50 spins with all-to-all anisotropic exchange: bounds from sums of squares

50 spins ½ in a fully symmetric state have ferromagnetic couplings along x and ferromagnetic ones along y, in a field (0, 0, 25). On the 51 states of S = 25, with [S_x, S_y] = iS_z,
H = −S_x² − 3 S_y² − 25 S_z.
Bound the lowest eigenvalue E.

Bounds are rounded outwards (lower ones down, upper ones up). Gaps and percentages come from the printed numbers, unless stated otherwise.

A coherent state along the unit vector n has ⟨S_x²⟩ = 612.5 n_x² + 12.5, so ⟨H⟩ = −612.5 n_x² − 1837.5 n_y² − 625 n_z − 50. At n = (0, √0.9711, 0.17), E ≤ −1940.64. At the unrounded minimum the curvatures of ⟨H⟩/S are 98.000 and 142.75, so harmonic fluctuations would lower its −1940.646 by (√142.75 − √98.000)²/4, to −1941.695 (uncertified). With m the projection on the unrounded best n, the states m = 24 and 23 lie 120 and 236 above m = 25, and |⟨25|H|23⟩| ≈ 16.0. Mixing m ≥ 23 gives E ≤ −1941.724, m ≥ 21 gives E ≤ −1941.739 and m ≥ 17 gives E ≤ −1941.740.

Berezin–Lieb. H is an integral over coherent-state projectors, which resolve the identity, of a function found by S_x → 26 n_x and S_x² → 26·26.5 n_x² − 13. So E is at least that function's minimum on the sphere. The function is −689 n_x² − 2067 n_y² − 650 n_z + 52. Adding 2067 (n² − 1) and completing squares, E ≥ 52 − 2067 − 325²/2067 ≥ −2066.11.

Real squares. Adding 3 times the Casimir S_x² + S_y² + S_z² = 650 gives H + 1950 = 2 S_x² + 3 S_z² − 25 S_z. Completing each square, E ≥ −1950 − 12.5²/3 ≥ −2002.09. Equality would need the sharp values S_x = 0 and S_z ≈ 4.17, against ΔS_x ΔS_y ≥ |⟨S_z⟩|/2 ≈ 2.085. Complex squares A†A, with A linear in the spin, could also use the commutators, but here the best of them give only −2002.07.

Diagonalization gives E ≤ −1941.74016, which is about 1.09 below the best coherent state's −1940.646. Gaps are shares of that 1.09. The harmonic estimate is too high by 4.1%. The best sums of squares of polynomials of degree d in the spin give these bounds, beside the (uncertified) moments of their dual solutions. Each row has its own certificate, which isn't printed.
d | operators | E ≥ | gap | ⟨S_x²⟩ | ⟨S_y²⟩ | ⟨S_z²⟩ | ⟨S_z⟩ | time
1 | 4 | −2002.06962 | 5535% | 0.01 | 632.64 | 17.35 | 4.17 | 20 ms
2 | 9 | −1941.77368 | 3.1% | 15.24 | 606.88 | 27.87 | 4.24 | 50 ms
3 | 16 | −1941.74017 | 0.00092% | 15.14 | 606.89 | 27.96 | 4.24 | 0.2 s
exact | – | −1941.74017 | – | 15.14 | 606.89 | 27.96 | 4.24 | –

For other spins, with the linear terms multiplied by S/25, the energy, that scale and each method's gap are below. The row S = 25 uses the figures above, and the others unrounded ones.
S | E ≤ | scale | Berezin–Lieb | real squares | d = 1 | d = 2
6 | −114.55 | 0.278 | 11431% | 5202% | 5198% | 13%
25/2 | −489.11 | 0.556 | 11412% | 5424% | 5422% | 6.2%
25 | −1941.74 | 1.09 | 11410% | 5537% | 5535% | 3.1%
50 | −7737.60 | 2.17 | 11340% | 5560% | 5560% | 1.5%
100 | −30891.84 | 4.33 | 11324% | 5582% | 5582% | 0.76%